Choosing moments to bound the energy of 2-vinylnaphthalene in the Hubbard model

The molecule is C₁₂H₁₀, with the SMILES C=Cc1ccc2ccccc2c1. Its 12 carbons, numbered in that order, have one π orbital each, and the 13 bonds are 1–2–…–12, 3–12 and 6–11. The Hamiltonian is H = −t Σ hᵢⱼ + U Σ nᵢ↑nᵢ↓, where hᵢⱼ = Σσ (c†ᵢσ cⱼσ + h.c.) hops along a bond. Here t = 1 and U = 3, so energies are in units of t.

E₀ is the lowest energy of this finite lattice model with 12 π electrons. Which of 10 families of constraints raise a lower bound on it most?

Bounds are rounded outwards (lower ones down, upper ones up). Unless stated otherwise, gaps and percentages come from the printed numbers.

The Hückel levels are ±2.343, ±1.819, ±1.353, ±1.202, ±0.792 and ±0.546, so 12 free electrons close a shell below a gap of 1.092, at a total of −16.11. With the interaction, the best determinant found, which breaks spin symmetry with |n↑ − n↓| up to 0.77, gives E₀ ≤ −7.63619, and a Lanczos vector of spin 0 over 853,776 determinants gives E₀ ≤ −9.02609. Their difference, 1.38990, serves as the correlation energy.

A ground state makes the matrix ⟨A†B⟩ positive semidefinite for A, B in any list of operators, and has ⟨A†(Σnᵢ − 12)⟩ = 0, so the least ⟨H⟩ under these conditions is a lower bound. The first list has 1, cᵢσ, nᵢ, nᵢ↑nᵢ↓, cᵢ↑cᵢ↓, the spins Sᵢ and their adjoints. Averaging over spin rotations and particle–hole conjugation leaves 312 unknown moments, and the bound is −16.11126, which up to rounding is no better than dropping the interaction. No state has the optimal moments found. They make atom 2 empty, single and double with probabilities p₀ = 0.000, p₁ = 1.000 and p₂ = 0.000, for which Cauchy–Schwarz limits √(⟨h₁₂⟩² + ⟨h₂₃⟩²) to √(8p₁)(√p₀ + √p₂) = 0.00, yet they have √(1.818² + 0.818²) = 1.99.

At atom 3 the equations of motion are
  [c₃↑, H] = −c₂↑ − c₄↑ − c₁₂↑ + 3n₃↓c₃↑,
  [n₃↓c₃↑, H] = 3n₃↓c₃↑ − (n₃↓c₂↑ − S⁻₃c₂↓ + c†₂↓c₃↑c₃↓) − (n₃↓c₄↑ − S⁻₃c₄↓ + c†₄↓c₃↑c₃↓) − (n₃↓c₁₂↑ − S⁻₃c₁₂↓ + c†₁₂↓c₃↑c₃↓).
They suggest some of these 10 candidates, each taken together with adjoints, spin-rotated images and i ↔ j:
- Hubbard operators: nᵢ↓cᵢ↑ on the 12 atoms
- bond hops: c†ᵢσ cⱼσ′ on the 13 bonds
- spin-dressed electrons: Sᶻᵢcⱼ↑ + S⁻ᵢcⱼ↓ on the 13 bonds
- charge-dressed electrons: nᵢcⱼ↑ on the 13 bonds
- pair-dressed holes: c†ⱼ↓cᵢ↑cᵢ↓ on the 13 bonds
- electron triples: cᵢ↑cᵢ↓cⱼ↑ on the 13 bonds
- assisted hops: Σσ (nᵢ,−σ − ½)c†ᵢσ cⱼσ on the 13 bonds
- distant spin dressings: Sᶻᵢcₖ↑ + S⁻ᵢcₖ↓ on the 17 pairs i, k two bonds apart
- distant pair dressings: c†ₖ↓cᵢ↑cᵢ↓ on the 17 pairs i, k two bonds apart
- three-site density matrices: ρ ⪰ 0 on the 17 connected triples

Each round tries every candidate left. The table gives the share of the remaining gap that it closes, and the best is kept. A row ends when its family is kept, and too large means over 3500 moments. We stop after six rounds. Figures for sets whose bounds aren't printed use unrounded values.

candidate | round 1 | round 2 | round 3 | round 4 | round 5 | round 6
Hubbard operators | 89%
bond hops | 82% | 1% | 10% | 2% | 2% | 2%
spin-dressed electrons | 0% | 53%
charge-dressed electrons | 60% | 21% | 5% | 6%
pair-dressed holes | 49% | 8% | 3% | 3% | too large | too large
electron triples | 0% | 0% | 0% | 0% | 0% | 0%
assisted hops | 43% | 0% | 0% | 0% | 0% | too large
distant spin dressings | 0% | 24% | 36%
distant pair dressings | 0% | 3% | 4% | 3% | too large | too large
three-site density matrices | 72% | 18% | 17% | 3% | 11%

round | added | moments | largest block | seconds for the kept set | E₀ ≥ | gap/correlation energy
1 | Hubbard operators | 408 | 24 | 0.1 | −9.82063 | 57%
2 | spin-dressed electrons | 807 | 50 | 0.6 | −9.39595 | 27%
3 | distant spin dressings | 1773 | 84 | 3.4 | −9.26111 | 17%
4 | charge-dressed electrons | 2702 | 110 | 12 | −9.24691 | 16%
5 | three-site density matrices | 3076 | 110 | 25 | −9.22372 | 14%
6 | bond hops | 3416 | 110 | 30 | −9.21904 | 14%

The spin-dressed electrons work together with the Hubbard operators: they raise the bound by under 0.001 in round 1, but by 0.42468 in round 2. Once the Hubbard operators are in, the gain from bond hops falls from 5.817 to 0.005. Leaving one family out of the final set multiplies its gap by 2.3 (Hubbard operators), 1.76 (spin-dressed electrons), 1.40 (distant spin dressings), 1.15 (charge-dressed electrons), 1.12 (three-site density matrices) and 1.02 (bond hops).

Here are some uncertified moments of the optima found, beside the trial state's. Spin correlations are left out where the energy needn't fix them yet.

moment | round 1 | round 2 | round 6 | trial state
⟨n₁↑n₁↓⟩ | 0.084 | 0.095 | 0.101 | 0.104
⟨n₂↑n₂↓⟩ | 0.118 | 0.125 | 0.126 | 0.127
⟨n₃↑n₃↓⟩ | 0.134 | 0.146 | 0.153 | 0.161
⟨n₄↑n₄↓⟩ | 0.114 | 0.128 | 0.135 | 0.144
⟨n₅↑n₅↓⟩ | 0.113 | 0.127 | 0.134 | 0.142
⟨n₆↑n₆↓⟩ | 0.135 | 0.150 | 0.157 | 0.167
⟨n₇↑n₇↓⟩ | 0.112 | 0.127 | 0.135 | 0.142
⟨h₁₂⟩ | 1.411 | 1.450 | 1.475 | 1.504
⟨h₂₃⟩ | 0.876 | 0.793 | 0.745 | 0.702
⟨h₃₄⟩ | 0.996 | 0.991 | 0.992 | 0.988
⟨h₃,₁₂⟩ | 1.065 | 1.121 | 1.158 | 1.200
⟨h₄₅⟩ | 1.223 | 1.250 | 1.266 | 1.295
⟨h₅₆⟩ | 0.994 | 0.982 | 0.983 | 0.965
⟨h₆₇⟩ | 1.016 | 1.008 | 1.008 | 0.984
⟨S₁·S₂⟩ | – | −0.507 | −0.506 | −0.518
⟨S₂·S₃⟩ | – | −0.195 | −0.126 | −0.102
⟨S₃·S₄⟩ | – | −0.260 | −0.212 | −0.196
⟨S₃·S₁₂⟩ | – | −0.319 | −0.288 | −0.293
⟨S₄·S₅⟩ | – | −0.381 | −0.352 | −0.348
⟨S₅·S₆⟩ | – | −0.252 | −0.207 | −0.184

With the multipliers checked in interval arithmetic, the families kept give −9.21904 ≤ E₀ ≤ −9.02609. For other values of U, here is the bracket with the first list and Hubbard operators, and the share of it that one more family closes.

U | 1 | 2 | 4 | 8 | 16
E₀ ≤ | −13.323 | −10.962 | −7.498 | −4.218 | −2.188
E₀ ≥ | −13.456 | −11.408 | −8.570 | −5.514 | −3.089
bond hops | 0% | 0.1% | 1% | 1% | 1%
spin-dressed electrons | 53% | 55% | 52% | 52% | 55%
charge-dressed electrons | 25% | 23% | 20% | 20% | 17%
pair-dressed holes | 11% | 9% | 7% | 5% | 2%
electron triples | 0% | 0% | 0% | 0% | 0%
assisted hops | 0% | 0% | 0% | 0% | 0%
distant spin dressings | 28% | 26% | 22% | 17% | 10%
distant pair dressings | 8% | 5% | 2% | 0.5% | 0.1%
three-site density matrices | 12% | 16% | 20% | 31% | 43%